Anisotropic two-mode Rabi model: second level of a sector

A doublet (σz = ±1, σ₊ = σ₋† = |↑⟩⟨↓|) couples to untruncated oscillators a and b. In units of a's quantum,
H = a†a + 1.25b†b + 0.5σz + 0.3(abσ₊ + a†b†σ₋) + 0.25(a†b†σ₊ + abσ₋).
Enclose the second-lowest eigenvalue E among the states that H connects to |0,0,↑⟩ (no quanta in a, none in b).

Bounds are rounded outwards (lower ones down, upper ones up). Gaps and percentage errors come from the printed numbers.

abσ₋ annihilates |0,0,↑⟩, and a†b†σ₋ and a†b†σ₊ alternately generate |0,0,↑⟩, |1,1,↓⟩, |2,2,↑⟩, |3,3,↓⟩, |4,4,↑⟩, …. In this chain d(n) = ⟨n|H|n⟩ and β(n) = ⟨n−1|H|n⟩², counting sites from 0.
|2j,2j,↑⟩: d(2j) = 2j + 1.25(2j) + 0.5 = 4.5j + 0.5, β(2j) = 0.0625(2j)².
|2j+1,2j+1,↓⟩: d(2j+1) = (2j+1) + 1.25(2j+1) − 0.5 = 4.5j + 1.75, β(2j+1) = 0.09(2j+1)².
Thus d = 0.5, 1.75, 5, 6.25, 9.5, 10.75, 14, 15.25, … and β = 0, 0.09, 0.25, 0.81, 1, 2.25, 2.25, 4.41, ….

For any weight q > 0, a link can lower the energy by at most qψ(n)² + (β/q)ψ(n−1)², by a completed square. So H ≥ diag R, with R(n) = d(n) − q(n) − β(n+1)/q(n+1) and q(0) = 0. For the tail, q(2j) = 1.25(2j) and q(2j+1) = 1.25(2j+1) give
R(2j) = 4.5j + 0.5 − 1.25(2j) − 0.072(2j+1) = 1.856j + 0.428,
R(2j+1) = 4.5j + 1.75 − 1.25(2j+1) − 0.05(2j+2) = 1.9j + 0.4.
Beyond site 4, R(n) ≥ R(5) = 4.2 ≥ x = 1.74, so there the pivots of H − x, eliminated inwards by p(n) = d(n) − x − β(n+1)/p(n+1), are at least q(n). From q(5) = 6.25, rounding down:
p(4): 7.76 − 2.25/6.25 → 7.4
p(3): 4.51 − 1/7.4 → 4.374
p(2): 3.26 − 0.81/4.374 → 3.074
p(1): 0.01 − 0.25/3.074 → −0.072
p(0): −1.24 + 0.09/0.072 → 0.01
With one negative pivot, Sylvester's law of inertia allows at most one level below x, so E ≥ 1.74.

Cutting the chain after site 4 can only raise each level (Ritz). At x = 1.742, rounding up:
p(4): 7.758 → 7.758
p(3): 4.508 − 1/7.758 → 4.38
p(2): 3.258 − 0.81/4.38 → 3.074
p(1): 0.008 − 0.25/3.074 → −0.073
p(0): −1.242 + 0.09/0.073 → −0.009
Two are negative, so E < 1.742.

Likewise, with more digits and enough sites to converge, for levels 1 to 3:
level | uncoupled | lower | upper
1 | 0.5 | 0.4288 | 0.4289
2 | 1.75 | 1.7411 | 1.7412
3 | 5 | 4.5451 | 4.5452
Levels 1 and 2 stay at least 1.31 apart.

Levels 1 to 3 have the mean spacing D ≈ 2.06. Each row is a separate certificate, whose pivots keep more digits than the worked ones.
last site kept | lower (pivots) | upper (chain cut there) | gap/D | time
1 | 1.723 | 1.819 | 0.047 | 3 ms
2 | 1.7404 | 1.7455 | 0.0025 | 3 ms
3 | 1.74110 | 1.74131 | 1.0e-4 | 3 ms
4 | 1.7411747 | 1.7411813 | 3.2e-6 | 4 ms
5 | 1.74117667 | 1.74117684 | 8.3e-8 | 4 ms
6 | 1.7411767367 | 1.7411767410 | 2.1e-9 | 4 ms

The uncertified eigenvector's largest weights are 92.1% on |1,1,↓⟩, 5.4% on |0,0,↑⟩ and 2.4% on |2,2,↑⟩, with ⟨a†a⟩ ≈ 0.973, ⟨b†b⟩ ≈ 0.973 and ⟨σz⟩ ≈ −0.844. Second-order perturbation theory about site 1 gives 1.75 + 0.09/1.25 − 0.25/3.25 ≈ 1.7451, which is too high by 0.19% of D.